The ground-state spin of Cu₆Cr₄ as a 10-site fragment of the face-centred cubic lattice

Sites 1, 2, 4, 7, 9, 10 are Cu²⁺ (s = 1/2); sites 3, 5, 6, 8 are Cr³⁺ (s = 3/2). H = Σ J Sᵢ·Sⱼ over 12 bonds (model values, cm⁻¹):
J = 40 on 1–2, 2–4, 7–9, 9–10
J = 20 on 2–3, 3–4, 4–5, 6–7, 7–8, 8–9
J = 4 on 3–6, 5–8
Without diagonalizing, which total spin from 0 to 9 has the least energy E(S)? M is the total Sᶻ.

Bounds are rounded outwards (lower ones down, upper ones up) unless marked “about”. Differences and the percentage come from the printed bounds.

Lieb–Mattis fails on the loop 2–3–4–2, with its 3 antiferromagnetic bonds. A best collinear state turns 2, 4, 6, 8, 10 down and frustrates 2–4, 7–9, for an energy −148 + 2×20 = −108 and |M| = 0.

S(A) sums the spins on the sites A, and a ⊗ b → c gives the sizes of two spins and of their sum. In a coupled state Sᵢ acts as gᵢS(A) (projection theorem), with g = 1 at first. Joining A to B adds the energy K times the product S(A)·S(B), where K = Σ J gᵢgⱼ over the bonds between them:
  Align S(3,5) to 3: g = 1/2.
  Align S(6,8) to 3: g = 1/2.
  S₁ with S₂, 1/2 ⊗ 1/2 → 0: product (0 − 0.75 − 0.75)/2 = −0.75, K = 40, energy −30.
  S₉ with S₁₀, 1/2 ⊗ 1/2 → 0: product (0 − 0.75 − 0.75)/2 = −0.75, K = 40, energy −30.
  S(6,8) with S₇, 3 ⊗ 1/2 → 5/2: product (8.75 − 12 − 0.75)/2 = −2, K = 2×20×(1/2) = 20, energy −40; g scales by (12 − 2)/8.75 = 8/7 and −1/7.
  S₄ with S(6,7,8), 1/2 ⊗ 5/2 → 3: product (12 − 0.75 − 8.75)/2 = 1.25, K = 0, energy 0; g scales by (0.75 + 1.25)/12 = 1/6 and 5/6.
  S(3,5) with S(4,6,7,8), 3 ⊗ 3 → 0: product (0 − 12 − 12)/2 = −12, K = 2×20×(1/6)×(1/2) + 2×4×(10/21)×(1/2) = 110/21, energy −440/7.
So min E ≤ −2×30 − 40 − 440/7 = −1140/7, with S = 0. A matrix-product state certifies E(0) ≤ −173.82. Any sector with a lower bound above that is out.

Split H − 55M into solvable pieces, whose minima add up to a lower bound. M′ is a piece's own M:
  23 S₁·S₂ − 23M′ is least at 1/2 ⊗ 1/2 → 0: 23×(−0.75) − 23×0 = −17.25; likewise S₉·S₁₀
  4 S₃·S₆ − 17M′ is least at 3/2 ⊗ 3/2 → 3: 4×2.25 − 17×3 = −42; likewise S₅·S₈
  11 S₄·S₅ − 22M′ is least at 1/2 ⊗ 3/2 → 1: 11×(−1.25) − 22×1 = −35.75; likewise S₆·S₇
  2 S₂·S(1,3) − 5M′ is least at 1/2 ⊗ 2 → 3/2: 2×(−1.5) − 5×(3/2) = −10.5; likewise S₉·S(8,10)
  15 S₂·S(1,4) is least at 1/2 ⊗ 1 → 1/2: 15×(−1) = −15; likewise S₉·S(7,10)
  7 S₄·S(2,5) is least at 1/2 ⊗ 2 → 3/2: 7×(−1.5) = −10.5; likewise S₇·S(6,9)
  2 S₄·S(3,5) − 6M′ is least at 1/2 ⊗ 3 → 5/2: 2×(−2) − 6×(5/2) = −19; likewise S₇·S(6,8)
  9 S(2,3,4)² − 27M′ is least at spin 1/2: 9×0.75 − 27×(1/2) = −6.75; likewise S(7,8,9)²
Bonds in several pieces get their full J: 23 + 15 + 2 = 40 on 1–2; 18 + 2 = 20 on 2–3, 3–4; 18 + 15 + 7 = 40 on 2–4; 11 + 7 + 2 = 20 on 4–5 (and bonds equivalent by symmetry). The pieces' fields total 23 + 5 = 28 on 1, 10; 27 + 23 + 5 = 55 on 2, 9; 27 + 17 + 6 + 5 = 55 on 3, 8; 27 + 22 + 6 = 55 on 4, 7; 22 + 17 + 6 = 45 on 5, 6. The field missing on single spins costs at most 2×27×(1/2) + 2×10×(3/2) = 57. Subtract the squares' s(s+1) terms, 94.5. The sum is −2×17.25 − 2×42 − 2×35.75 − 2×10.5 − 2×15 − 2×10.5 − 2×19 − 2×6.75 − 57 − 94.5 = −465, so at M = S, E(S) ≥ −465 + 55S. That reaches −173.82 at S ≈ 5.29, and excludes S ≥ 6.

A moment bound minimizes ⟨H⟩ requiring only ⟨O†O⟩ ≥ 0 for spin polynomials O of a given degree (at degree 3, scalars and vectors on connected sites), and that S² acts as S(S+1) in the moments used. Optimality adds two facts about a sector's lowest state: ⟨[H, Sᵢ·Sⱼ×Sₖ]⟩ = 0, and ⟨[O, [H, O]]⟩ ≥ 0 for O = Σ c Sᵢ·Sⱼ. Certified bounds on E(S) (costs are for S = 0), with a dash where one wasn't run:
S | multiplets | degree 1 (25 moments, <0.1 s) ≥ | degree 2 (431, 0.2 s) ≥ | + optimality (431, 0.5 s) ≥ | + degree 3 (1036, 1 s) ≥ | trial ≤
0 | 166 | −253.33 | −174.78 | −174.46 | −173.88 | −173.82
1 | 438 | −253.87 | −172.63 | −172.20 | −171.45 | −171.21
2 | 564 | −249.32 | −167.79 | – | – | –
3 | 532 | −241.12 | −160.23 | – | – | –
4 | 396 | −229.84 | −149.87 | – | – | –
5 | 236 | −215.23 | −136.27 | – | – | –
The spins not listed are already excluded.

Degree 1 removes none; degree 2 removes S = 1 to 5. E(0) is enclosed to 0.06 cm⁻¹ (0.035% of 173.82). So the ground state has S = 0, as the collinear state suggests. The lowest level of another spin lies between −171.45 + 173.82 = 2.37 and −171.21 + 173.88 = 2.67 cm⁻¹ higher. In H − hM, no higher spin crosses before h = 2.37 cm⁻¹, about 2.5 T at g = 2 (0.9337 cm⁻¹ per tesla).

Uncertified, symmetrized ⟨Sᵢ·Sⱼ⟩ at S = 0 in the last relaxation (trial state in brackets), for one bond of each symmetry class: −0.67 (−0.67) on 1–2, −0.48 (−0.48) on 2–3, −0.01 (−0.01) on 2–4, −0.84 (−0.84) on 3–4, −3.11 (−3.10) on 3–6, −1.05 (−1.05) on 4–5.